Zero-energy scattering off a soft barrier

(a) In three dimensions H = −∇² + V (ħ²/2m = 1), with V = 60 − 20r³ for r < 1 and V = 0 beyond. The regular zero-energy solution with ℓ = 0 has the radial part 1 − a/r outside. Enclose a.
(b) As in (a), with V = 80 − 20r³ in place of 60 − 20r³.

Bounds are rounded outwards (lower ones down, upper ones up). Gaps and percentages come from the rounded numbers as printed.

(a) Write that part as f. Then f + Kf = 1, where K takes each rⁿ in Vf to (n + 3 − rⁿ⁺²)/((n + 2)(n + 3)). K is positive for the product (f, g) = ∫Vfg r²dr, and a = (1, (1 + K)⁻¹1). The Born terms are mₖ = (1, Kᵏ1).

m₀ = (1, 1) = 20 − 10/3 = 50/3. As K ≥ 0, a ≤ 50/3 < 16.667.

K1 = 26 − 10r² + 2r⁵/3, so m₁ = (1, K1) = 520 − 120 − 260/3 + 30 − 40/33 = 11290/33. Schwinger's a ≥ 2(1, g) − (g, (1 + K)g) with constant g gives a ≥ m₀²/(m₀ + m₁) = (50/3)²/(11840/33) = 1375/1776 > 0.774.

m₂ = (K1, K1) = 13520 − 6240 − 6760/3 + 6000/7 + 1560 − 280 − 2080/33 + 880/39 − 5/9 = 64169195/9009. The same step on m₀ − a = (1, K(1 + K)⁻¹1) gives a ≤ m₀ − m₁²/(m₁ + m₂) = 50/3 − (11290/33)²/(67251365/9009) < 0.988.

So 0.774 ≤ a ≤ 0.988, a gap of 25% of a itself. Numerically (uncertified) a ≈ 0.8489. On the same scale the lower bound misses it by 8.8%, and the upper bounds 16.667 and 0.988 by 1863% and 16%. The partial sums of the Born series Σ(−1)ᵏmₖ are 16.7, −325 and 6797, and it diverges, since its terms have begun to grow.

(b) m₀ = (1, 1) = 80/3 − 10/3 = 70/3. As K ≥ 0, a ≤ 70/3 < 23.334.

K1 = 36 − 40r²/3 + 2r⁵/3, so m₁ = (1, K1) = 960 − 640/3 − 120 + 40 − 40/33 = 7320/11. Schwinger's a ≥ 2(1, g) − (g, (1 + K)g) with constant g gives a ≥ m₀²/(m₀ + m₁) = (70/3)²/(22730/33) = 5390/6819 > 0.790.

m₂ = (K1, K1) = 34560 − 15360 − 4320 + 128000/63 + 2880 − 4480/9 − 960/11 + 3520/117 − 5/9 = 57766385/3003. The same step on m₀ − a = (1, K(1 + K)⁻¹1) gives a ≤ m₀ − m₁²/(m₁ + m₂) = 70/3 − (7320/11)²/(59764745/3003) < 1.083.

So 0.790 ≤ a ≤ 1.083, a gap of 34% of a itself. Numerically (uncertified) a ≈ 0.8743. On the same scale the lower bound misses it by 9.6%, and the upper bounds 23.334 and 1.083 by 2569% and 24%. The partial sums of the Born series Σ(−1)ᵏmₖ are 23.3, −642 and 18594, and it diverges, since its terms have begun to grow.